Kambe's coupling scheme for a Heisenberg magnet on a graph of six sites and 13 bonds

Site i has spin sᵢ and spin vector Sᵢ (ħ = 1). Find the lowest eigenvalue E₀, and the fields h at which the magnetization jumps when −hΣᵢ Sᵢᶻ is added, for
  (a) H = 6S₁·S₃ + S₁·S₄ + S₁·S₅ + S₁·S₆ + 6S₂·S₃ + S₂·S₄ + S₂·S₅ + S₂·S₆ + S₃·S₄ + S₃·S₅ + S₃·S₆ − 2S₄·S₆ − 2S₅·S₆, with spin 3/2 on sites 1, 2, 4 and 5; 1/2 on sites 3 and 6
  (b) H = S₁·S₃ + 3S₁·S₄ + 3S₁·S₅ + 3S₁·S₆ + S₂·S₃ + 3S₂·S₄ + 3S₂·S₅ + 3S₂·S₆ + 3S₃·S₄ + 3S₃·S₅ + 3S₃·S₆ + 2S₄·S₆ + 2S₅·S₆, with all spins 1/2
  (c) H = 4S₁·S₃ + 3S₁·S₄ + 3S₁·S₅ + 3S₁·S₆ + 4S₂·S₃ + 3S₂·S₄ + 3S₂·S₅ + 3S₂·S₆ + 3S₃·S₄ + 3S₃·S₅ + 3S₃·S₆ + 4S₄·S₆ + 4S₅·S₆, with all spins 1
  (d) H = 4S₁·S₃ + 3S₁·S₄ + 3S₁·S₅ + 3S₁·S₆ + 4S₂·S₃ + 3S₂·S₄ + 3S₂·S₅ + 3S₂·S₆ + 3S₃·S₄ + 3S₃·S₅ + 3S₃·S₆ − 2S₄·S₆ − 2S₅·S₆, with spin 1/2 on sites 1, 2, 4 and 5; 1 on sites 3 and 6

(a) Let A = S₁ + S₂, B = A + S₃, C = S₄ + S₅, D = C + S₆, S = B + D. Then
  H = 6A·S₃ − 2C·S₆ + B·D = −3A² + (5/2)B² + C² − (3/2)D² + (1/2)S² − 3/2.
These squares commute, a group of spin p has the square p(p + 1), and only the triangle rule ties their spins. For each spin of each group, keep the least sum of the terms within it, with the spins of its two parts that reach it:
  For A, spin 0 gives 0; 1 gives −6; 2 gives −18; 3 gives −36
  For B, spin 1/2 from (1, 1/2) gives −6 + 15/8 = −33/8; 3/2 from (2, 1/2) gives −18 + 75/8 = −69/8; 5/2 from (3, 1/2) gives −36 + 175/8 = −113/8; 7/2 from (3, 1/2) gives −36 + 315/8 = 27/8
  For C, spin 0 gives 0; 1 gives 2; 2 gives 6; 3 gives 12
  For D, spin 1/2 from (0, 1/2) gives −9/8; 3/2 from (1, 1/2) gives 2 − 45/8 = −29/8; 5/2 from (2, 1/2) gives 6 − 105/8 = −57/8; 7/2 from (3, 1/2) gives 12 − 189/8 = −93/8
  For S, spin 0 from (5/2, 5/2) gives −113/8 − 57/8 = −85/4; 1 from (5/2, 7/2) gives −113/8 − 93/8 + 1 = −99/4; 2 from (5/2, 7/2) gives −113/8 − 93/8 + 3 = −91/4; 3 from (5/2, 7/2) gives −113/8 − 93/8 + 6 = −79/4; 4 from (5/2, 7/2) gives −113/8 − 93/8 + 10 = −63/4; 5 from (5/2, 7/2) gives −113/8 − 93/8 + 15 = −43/4; 6 from (5/2, 7/2) gives −113/8 − 93/8 + 21 = −19/4; 7 from (7/2, 7/2) gives 27/8 − 93/8 + 28 = 79/4

So E₀ = −99/4 − 3/2 = −105/4, at total spin 1. Minimizing each square separately would give −237/4, 126% too low. The slopes of the lower convex hull of the last line are the fields: the magnetization jumps to 2 at h = 2, to 3 at h = 3, to 4 at h = 4, to 5 at h = 5, to 6 at h = 6 and to 7 at h = 49/2.

(b) With the same groups,
  H = A·S₃ + 2C·S₆ + 3B·D = −(1/2)A² − B² − C² − (1/2)D² + (3/2)S² − 9/8.
The least partial sums are
  For A, spin 0 gives 0; 1 gives −1
  For B, spin 1/2 from (1, 1/2) gives −1 − 3/4 = −7/4; 3/2 from (1, 1/2) gives −1 − 15/4 = −19/4
  For C, spin 0 gives 0; 1 gives −2
  For D, spin 1/2 from (1, 1/2) gives −2 − 3/8 = −19/8; 3/2 from (1, 1/2) gives −2 − 15/8 = −31/8
  For S, spin 0 from (3/2, 3/2) gives −19/4 − 31/8 = −69/8; 1 from (3/2, 3/2) gives −19/4 − 31/8 + 3 = −45/8; 2 from (3/2, 3/2) gives −19/4 − 31/8 + 9 = 3/8; 3 from (3/2, 3/2) gives −19/4 − 31/8 + 18 = 75/8

So E₀ = −69/8 − 9/8 = −39/4, at total spin 0. Every square is at its own optimum. The magnetization jumps to 1 at h = 3, to 2 at h = 6 and to 3 at h = 9.

(c) With the same groups,
  H = 4A·S₃ + 4C·S₆ + 3B·D = −2A² + (1/2)B² − 2C² + (1/2)D² + (3/2)S² − 8.
The least partial sums are
  For A, spin 0 gives 0; 1 gives −4; 2 gives −12
  For B, spin 0 from (1, 1) gives −4; 1 from (2, 1) gives −12 + 1 = −11; 2 from (2, 1) gives −12 + 3 = −9; 3 from (2, 1) gives −12 + 6 = −6
  For C, spin 0 gives 0; 1 gives −4; 2 gives −12
  For D, spin 0 from (1, 1) gives −4; 1 from (2, 1) gives −12 + 1 = −11; 2 from (2, 1) gives −12 + 3 = −9; 3 from (2, 1) gives −12 + 6 = −6
  For S, spin 0 from (1, 1) gives −11 − 11 = −22; 1 from (1, 1) gives −11 − 11 + 3 = −19; 2 from (1, 1) gives −11 − 11 + 9 = −13; 3 from (1, 2) gives −11 − 9 + 18 = −2; 4 from (2, 2) gives −9 − 9 + 30 = 12; 5 from (2, 3) gives −9 − 6 + 45 = 30; 6 from (3, 3) gives −6 − 6 + 63 = 51

So E₀ = −22 − 8 = −30, at total spin 0. Minimizing each square separately would give −32, 6.7% too low. The magnetization jumps to 1 at h = 3, to 2 at h = 6, to 3 at h = 11, to 4 at h = 14, to 5 at h = 18 and to 6 at h = 21.

(d) With the same groups,
  H = 4A·S₃ − 2C·S₆ + 3B·D = −2A² + (1/2)B² + C² − (5/2)D² + (3/2)S² − 2.
The least partial sums are
  For A, spin 0 gives 0; 1 gives −4
  For B, spin 0 from (1, 1) gives −4; 1 from (1, 1) gives −4 + 1 = −3; 2 from (1, 1) gives −4 + 3 = −1
  For C, spin 0 gives 0; 1 gives 2
  For D, spin 0 from (1, 1) gives 2; 1 from (0, 1) gives −5; 2 from (1, 1) gives 2 − 15 = −13
  For S, spin 0 from (2, 2) gives −1 − 13 = −14; 1 from (1, 2) gives −3 − 13 + 3 = −13; 2 from (0, 2) gives −4 − 13 + 9 = −8; 3 from (1, 2) gives −3 − 13 + 18 = 2; 4 from (2, 2) gives −1 − 13 + 30 = 16

So E₀ = −14 − 2 = −16, at total spin 0. Minimizing each square separately would give −21, 31% too low. The magnetization jumps to 1 at h = 1, to 2 at h = 5, to 3 at h = 10 and to 4 at h = 14.